Cutting a C₁₂H₁₀ cation with two pentagons into fragments: lower bounds in the Hubbard model

The neutral parent is C₁₂H₁₀, with the SMILES C=C1C=CC(C2=CC(=C)C=C2)=C1. Its 12 carbons, numbered in that order, have one π orbital each, and the 13 bonds are 1–2–…–9, 10–11, 2–12, 5–12, 6–11 and 8–10. The Hamiltonian is H = −t Σ hᵢⱼ + U Σ nᵢ↑nᵢ↓, where hᵢⱼ = Σσ (c†ᵢσ cⱼσ + h.c.) hops along a bond. Here t = 1 and U = 8, so energies are in units of t.

We bound E₀, the lowest energy of this finite lattice model with 11 π electrons, using interacting pieces of at most six atoms.

Bounds are rounded outwards (lower ones down, upper ones up). Gaps and percentages come from the printed numbers.

From above, the best determinant found gives −4.138 and a Lanczos vector of spin 1/2 over 731,808 determinants gives E₀ ≤ −5.675, with a hopping energy of −8.67. For a lower bound, put xᵢ = nᵢ − 1 and qᵢ = xᵢ²/2. Since Σxᵢ = −1, the on-site terms equal 8Σqᵢ − 4, and any multiple μ(Σxᵢ + 1) can be subtracted. If H is cut into pieces, E₀ is at least the sum of their lowest eigenvalues, each taken over all electron numbers N and spins S (Anderson's bound).

Start with the pentagons with linking pieces. A linking piece is a bond that those rings miss, with its neighbours if that makes at most six. Each term is shared equally among those of the five pieces that contain it. Here μ = −2.4, which leaves a constant of −1.6. Like pieces share a row.

piece | how many | N, S | energy ≥
−h₁₂ − 0.5(h₂₃ + h₂,₁₂) + 8q₁ + 4(q₂ + q₃) + (8/3)q₁₂ + 2.4x₁ + 1.2(x₂ + x₃) + 0.8x₁₂ | 2 | 4, 1 | −0.808
−0.5(h₂₃ + h₂,₁₂ + h₄₅ + h₅,₁₂) − h₃₄ + 4(q₂ + q₃ + q₄ + q₅) + (8/3)q₁₂ + 1.2(x₂ + x₃ + x₄ + x₅) + 0.8x₁₂ | 2 | 5, 1/2 | −1.383
−0.5(h₄₅ + h₅,₁₂ + h₆₇ + h₆,₁₁) − h₅₆ + 4(q₄ + q₅ + q₆ + q₁₁) + (8/3)(q₇ + q₁₂) + 1.2(x₄ + x₅ + x₆ + x₁₁) + 0.8(x₇ + x₁₂) | 1 | 6, 0 | −1.262

So E₀ ≥ −1.6 − 2×0.808 − 2×1.383 − 1.262 = −7.244. The pieces' ground states disagree: ⟨h₂,₁₂⟩ is 0.51 in {1, 2, 3, 12} but 0.77 in {2, 3, 4, 5, 12} (the symmetry-averaged trial state has 0.52), and ⟨q₃⟩ is 0.012 in {1, 2, 3, 12} but 0.080 in {2, 3, 4, 5, 12} (the trial state has 0.057). Moving a little of a term to the piece where it contributes the higher energy raises the sum.

The next table tunes the shares, then adds a free-electron piece that spans the whole graph (its minimum is −Σ|one-electron levels|), and then lets overlapping pieces trade terms Sᵢ·Sⱼ, xᵢxⱼ and longer hops that cancel in the sum. Each entry has its own tuned μ. A piece that lies inside a larger one is dropped.

pieces | how many | atoms in each | equal | tuned | free piece | trades | gap/hopping energy | seconds
bonds | 13 | 2 | −12.25 | −12.17 | −10.96 | −10.96 | 61% | 1.5
stars (an atom and its neighbours) | 10 | 3–4 | −7.99 | −7.18 | −7.18 | −7.14 | 17% | 2.5
connected triples | 18 | 3 | −8.80 | −8.28 | −8.28 | −8.07 | 28% | 3.6
pentagons with linking pieces | 5 | 4–6 | −7.08 | −6.35 | −6.35 | −6.30 | 7.2% | 9.8
connected sets of four | 26 | 4 | −8.29 | −7.04 | −7.04 | −6.69 | 12% | 14
bonds with all their neighbours | 11 | 4–6 | −7.58 | −6.61 | −6.61 | −6.32 | 7.4% | 17

For the pentagons with linking pieces, the three steps remove 52%, 0% and 4% of the equal shares' gap.

Here is a whole certificate on the pentagons with linking pieces, with the shares from the column “tuned” rounded. Here μ = −2.5, which leaves a constant of −1.5. Copies are images under the symmetry (1↔9, 2↔8, 3↔10, 4↔11, 5↔6, 7↔12). A piece's slack is its mean in the symmetry-averaged trial state less its bound.

piece | copies | N, S | energy ≥ | slack
−h₁₂ − 0.4h₂₃ − 0.55h₂,₁₂ + 8q₁ + 5.95q₂ + 1.05q₃ + 2q₁₂ + 2.5x₁ + 1.95x₂ + 0.4x₃ + 0.75x₁₂ | 2 | 3, 1/2 | −0.752 | 0.101
−0.6h₂₃ − 0.45h₂,₁₂ − h₃₄ − 0.65h₄₅ − 0.5h₅,₁₂ + 2.05q₂ + 6.95q₃ + 7.1q₄ + 2.4q₅ + 3.9q₁₂ + 0.55x₂ + 2.1x₃ + 2.25x₄ + 0.8x₅ + 1.1x₁₂ | 2 | 5, 1/2 | −1.158 | 0.137
−0.35(h₄₅ + h₆,₁₁) − h₅₆ − 0.5(h₅,₁₂ + h₆₇) + 0.9(q₄ + q₁₁) + 5.6(q₅ + q₆) + 2.1(q₇ + q₁₂) + 0.25(x₄ + x₁₁) + 1.7(x₅ + x₆) + 0.65(x₇ + x₁₂) | 1 | 6, 0 | −1.063 | 0.230

So E₀ ≥ −1.5 − 2×0.752 − 2×1.158 − 1.063 = −6.383. The slacks of all copies add up to 0.706, which is this certificate's gap up to rounding, and 39% of that lies in the piece on {2, 3, 4, 5, 12} and its image. The best entry in the table of all the cuts gives −6.30 ≤ E₀ ≤ −5.675.